Certifying the spin gap of an open chain of 5 sites in the attractive Hubbard model

The five sites have one orbital each, and the four bonds are 1–2–3–4–5. The Hamiltonian is H = −t Σ hᵢⱼ + U Σ nᵢ↑nᵢ↓, where hᵢⱼ = Σσ (c†ᵢσ cⱼσ + h.c.) hops along a bond. Here t = 1 and U = −4, so energies are in units of t.

For three electrons in this finite lattice model, E(S) is the lowest energy with total spin S. Which spin lies lowest, and by how much?

Bounds are rounded outwards (lower ones down, upper ones up). Gaps and percentages come from the rounded numbers.

The one-electron levels are ±1.732, ±1 and 0, so three free electrons leave an open shell, with one in the orbital at −1. That level is spanned by |1⟩ + |2⟩ − |4⟩ − |5⟩.

S | multiplets | free electrons | E(S) ≤ (numerical eigenvector)
1/2 | 40 | −4.46 | −6.971
3/2 | 10 | −2.73 | −2.732

The trial states suggest Δ = E(3/2) − E(1/2) ≈ 4.239, but a positive lower bound on Δ needs a lower bound on E(3/2) above −6.971. We minimize ⟨H⟩ over moments for which ⟨A†B⟩ is a positive semidefinite matrix, and verify the dual solution in interval arithmetic. The sector enters as ⟨A†Z⟩ = 0 for Z = Σnᵢ − 3 and the total Sᶻ − S and S⁺, which annihilate a multiplet's top state. Operators that lead to an impossible sector are set to annihilate the state. Moments are averaged over the symmetry (1↔5, 2↔4). Rung 0 draws A and B from 1, cᵢσ, nᵢ, nᵢ↑nᵢ↓, cᵢ↑cᵢ↓ and the spins Sᵢ, and each later rung adds a family, all together with adjoints, spin-rotated images and i ↔ j.

rung | added | moments | seconds | E(1/2) ≥ | E(3/2) ≥ | Δ ≥ | Δ ≤
0 | – | 81 and 81 | 0.07 | −8.465 | −2.733 | 4.238 | 5.733
1 | nᵢ↓cᵢ↑ on the 5 sites | 113 and 113 | 0.06 | −7.408 | −2.733 | 4.238 | 4.676
2 | c†ⱼ↓cᵢ↑cᵢ↓ on the 4 bonds | 184 and 184 | 0.3 | −7.205 | −2.733 | 4.238 | 4.473
3 | nᵢcⱼ↑ on the 4 bonds | 283 and 283 | 0.2 | −7.013 | −2.733 | 4.238 | 4.281

Rung 0 is the first to prove Δ > 0, and the last bracket is 1.0% as wide as the expected gap. So the ground state is a doublet, and these bounds put every other spin at least 4.238 higher. Here the sectors are small enough for verified Cholesky factorizations of H − E. With the numerical eigenvectors they give −6.9717 ≤ E(1/2) ≤ −6.9716 and −2.7321 ≤ E(3/2) ≤ −2.7320, so 4.2395 ≤ Δ ≤ 4.2397. The differences of each rung's two lower bounds, 4.675, 4.472 and 4.280 from rung 1 on, are only estimates. At rung 3, a rotation-invariant mixture with only ⟨S²⟩ ≥ 15/4 has 149 moments and gives E(3/2) ≥ −7.909, a loss of 5.176. Keeping Sᶻ = 3/2 but dropping the condition on S⁺ gives −2.733, with no loss at these digits.

Some uncertified moments at rung 3, beside the symmetry-averaged trial states', are:

moment | S = 1/2, optimum | S = 1/2, trial | S = 3/2, optimum | S = 3/2, trial
⟨Sᶻ₁⟩ | 0.077 | 0.076 | 0.333 | 0.333
⟨Sᶻ₂⟩ | 0.128 | 0.131 | 0.250 | 0.250
⟨Sᶻ₃⟩ | 0.089 | 0.086 | 0.333 | 0.333
⟨h₁₂⟩ | 0.826 | 0.828 | 0.789 | 0.789
⟨h₂₃⟩ | 1.066 | 1.070 | 0.577 | 0.577
electrons per orbital at −1.732 | 1.776 | 1.780 | 1.000 | 1.000
electrons per orbital at −1.000 | 0.929 | 0.946 | 1.000 | 1.000
electrons per orbital at 0.000 | 0.134 | 0.105 | 1.000 | 1.000
electrons per orbital at 1.000 | 0.080 | 0.083 | 0.000 | 0.000
electrons per orbital at 1.732 | 0.081 | 0.086 | 0.000 | 0.000

For other values of U the first rungs give these lower bounds on Δ.

U | E(1/2) ≤ | E(3/2) ≤ | difference | rung 1 | rung 2 | rung 3
−8 | −10.455 | −2.732 | 7.723 | 7.722 | 7.722 | 7.722
−2 | −5.524 | −2.732 | 2.792 | 2.791 | 2.791 | 2.791
1 | −4.101 | −2.732 | 1.369 | 1.368 | 1.368 | 1.368
2 | −3.832 | −2.732 | 1.100 | 1.099 | 1.099 | 1.099
4 | −3.491 | −2.732 | 0.759 | 0.758 | 0.758 | 0.758
8 | −3.179 | −2.732 | 0.447 | 0.446 | 0.446 | 0.446
16 | −2.971 | −2.732 | 0.239 | 0.238 | 0.238 | 0.238